The order of levels in a quadratic potential with a 1/r⁴ core in three dimensions

(a) A particle in three dimensions has H = −∇² + V with V = r²/2 + 2/r⁴ (ħ²/2m = 1). Let E(n, ℓ) be the level with n radial nodes and angular momentum ℓ ≥ 0. Place E(1, 1) among the nodeless levels E(0, ℓ).
(b) As in (a), with V = 9r² + 2/r⁴.

Bounds are rounded outwards (lower ones down, upper ones up). Percentages come from the rounded numbers as printed.

(a) Sector ℓ = 1. Writing ψ = rYf(r), with Y a spherical harmonic, makes f a radial function in 5 dimensions, with ∇²f = f″ + 4f′/r and weight r⁴. Let ξ = P exp(−∫W dr) have one node. States that vanish at ξ's node form a subspace of codimension one, on which Barta's argument works on each side, so E(1, 1) ≥ inf U with U = Hξ/ξ = V + div W − W² + (2WP′ − ∇²P)/P and div W = W′ + 4W/r. W is chosen to cancel the pole, and primes mean d/dr. Take P = r² − 21/5 and W = 7r/10 − 11/(25r). Then
  2WP′ − ∇²P = 14r²/5 − 294/25 = (14/5)(r² − 21/5)
  V + div W − W² = r²/100 + 1029/250 − 946/(625r²) + 2/r⁴
  U = r²/100 + 1729/250 − 946/(625r²) + 2/r⁴
  r⁴(U − 133/20) = r⁶/100 + 133r⁴/500 − 946r²/625 + 2 = (r² − 5/2)²(r²/100 + 79/250) + 39r²/10000 + 1/40 ≥ 0
so E(1, 1) ≥ 133/20 = 6.65.

Take φ = r e^(−3r²/8) and the orthogonal χ = (r² − 14/3)φ. Matrix elements are taken as (g, Hh) = ∫(g′h′ + Vgh). Averaging over the normalized φ², ⟨rⁿ⁺²⟩/⟨rⁿ⟩ = 2(n + 7)/3, so ⟨1/r⁴⟩ = 3/20, ⟨1/r²⟩ = 3/10, ⟨r²⟩ = 14/3, ⟨r⁴⟩ = 28 and ⟨r⁶⟩ = 616/3. Then
  (φ, Hφ) = ⟨17r²/16 − 3/2 + 1/r² + 2/r⁴⟩ = 119/24 − 3/2 + 3/10 + 3/10 = 487/120
  (φ, Hχ) = ⟨17r⁴/16 − 191r²/24 + 10 − 8/(3r²) − 28/(3r⁴)⟩ = 119/4 − 1337/36 + 10 − 4/5 − 7/5 = 37/90
  (χ, Hχ) = ⟨17r⁶/16 − 173r⁴/12 + 2165r²/36 − 176/3 + 28/(9r²) + 392/(9r⁴)⟩ = 1309/6 − 1211/3 + 15155/54 − 176/3 + 14/15 + 98/15 = 5933/135
  ‖χ‖² = ⟨r⁴ − 28r²/3 + 196/9⟩ = 28 − 392/9 + 196/9 = 56/9
The Ritz values solve (E − 487/120)(E − 5933/840) = 1369/50400, so E(0, 1) ≤ 1557/280 − √((631/420)² + 1369/50400) < 4.05 and E(1, 1) ≤ 1557/280 + √((631/420)² + 1369/50400) < 7.08.

Sector ℓ = 3, where ψ = r³f(r) times a harmonic and the weight is r⁸. Take f = φ = e^(−r²/3), so that f′/φ = −2r/3. Averaging over the normalized φ², ⟨rⁿ⁺²⟩/⟨rⁿ⟩ = 3(n + 9)/4, so ⟨1/r⁴⟩ = 16/315 and ⟨r²⟩ = 27/4. Then
  kinetic = ⟨4r²/9⟩ = 3
  potential = ⟨r²/2 + 2/r⁴⟩ = 27/8 + 32/315 = 8761/2520
and E(0, 3) ≤ 3 + 8761/2520 = 16321/2520 < 6.48.

Sector ℓ = 4, where ψ = r⁴f(r) times a harmonic and the weight is r¹⁰. Here H ≥ inf U with U = V + div W − W² and div W = W′ + 10W/r. For W = 7r/10,
  div W = 77/10 and W² = 49r²/100
  U = r²/100 + 77/10 + 2/r⁴
  r⁴(U − 39/5) = r⁶/100 − r⁴/10 + 2 = (r² − 7)²(r²/100 + 1/25) + 7r²/100 + 1/25 ≥ 0
so E(0, 4) ≥ 39/5 = 7.8.

So E(0, 3) < E(1, 1) < E(0, 4), with 6.65 ≤ E(1, 1) ≤ 7.08, a width of 14% of its numerical height above E(0, 1). Numerically (uncertified), E(1, 1) ≈ 7.038, E(0, 1) ≈ 4.034, E(0, 3) ≈ 6.471 and E(0, 4) ≈ 7.840.

(b) Sector ℓ = 1. Writing ψ = rYf(r), with Y a spherical harmonic, makes f a radial function in 5 dimensions, with ∇²f = f″ + 4f′/r and weight r⁴. The isotonic potential V₀ = 9r² + 4/r² has levels eₙ = 3(4n + 7). Since
  r⁴(V − V₀ + 2) = 2r⁴ − 4r² + 2 = 2(r² − 1)² ≥ 0
min–max gives E(1, 1) ≥ 33 − 2 = 31.

Take φ = r^(5/2) e^(−7r²/4) and the orthogonal χ = (r² − 10/7)φ. Averaging over the normalized φ², ⟨rⁿ⁺²⟩/⟨rⁿ⟩ = (n + 10)/7, so ⟨1/r⁴⟩ = 49/48, ⟨1/r²⟩ = 7/8, ⟨r²⟩ = 10/7, ⟨r⁴⟩ = 120/49 and ⟨r⁶⟩ = 240/49. Then
  (φ, Hφ) = ⟨85r²/4 − 35/2 + 25/(4r²) + 2/r⁴⟩ = 425/14 − 35/2 + 175/32 + 49/24 = 13687/672
  (φ, Hχ) = ⟨85r⁴/4 − 384r²/7 + 145/4 − 97/(14r²) − 20/(7r⁴)⟩ = 2550/49 − 3840/49 + 145/4 − 97/16 − 35/12 = 2221/2352
  (χ, Hχ) = ⟨85r⁶/4 − 1291r⁴/14 + 26189r²/196 − 461/7 + 345/(49r²) + 200/(49r⁴)⟩ = 5100/49 − 77460/343 + 130945/686 − 461/7 + 345/56 + 25/6 = 15997/1176
  ‖χ‖² = ⟨r⁴ − 20r²/7 + 100/49⟩ = 120/49 − 200/49 + 100/49 = 20/49
The Ritz values solve (E − 13687/672)(E − 15997/480) = 4932841/2257920, so E(0, 1) ≤ 30069/1120 − √((5443/840)² + 4932841/2257920) < 20.202 and E(1, 1) ≤ 30069/1120 + √((5443/840)² + 4932841/2257920) < 33.494.

Sector ℓ = 3, where ψ = r³f(r) times a harmonic and the weight is r⁸. Take f = φ = r e^(−3r²/2), so that f′/φ = 1/r − 3r. Averaging over the normalized φ², ⟨rⁿ⁺²⟩/⟨rⁿ⟩ = (n + 11)/6, so ⟨1/r⁴⟩ = 4/7, ⟨1/r²⟩ = 2/3 and ⟨r²⟩ = 11/6. Then
  kinetic = ⟨9r² − 6 + 1/r²⟩ = 33/2 − 6 + 2/3 = 67/6
  potential = ⟨9r² + 2/r⁴⟩ = 33/2 + 8/7 = 247/14
and E(0, 3) ≤ 67/6 + 247/14 = 605/21 < 28.810.

Sector ℓ = 4, where ψ = r⁴f(r) times a harmonic and the weight is r¹⁰. Here H ≥ inf U with U = V + div W − W² and div W = W′ + 10W/r. For W = 29r/10,
  div W = 319/10 and W² = 841r²/100
  U = 59r²/100 + 319/10 + 2/r⁴
  r⁴(U − 839/25) = 59r⁶/100 − 83r⁴/50 + 2 = (59/100)r²(r² − 2)² + (7/10)(r² − 59/35)² + 19/1750 ≥ 0
so E(0, 4) ≥ 839/25 = 33.56.

So E(0, 3) < E(1, 1) < E(0, 4), with 31.000 ≤ E(1, 1) ≤ 33.494, a width of 19% of its numerical height above E(0, 1). Numerically (uncertified), E(1, 1) ≈ 33.2647, E(0, 1) ≈ 20.0630, E(0, 3) ≈ 28.6552 and E(0, 4) ≈ 34.0322.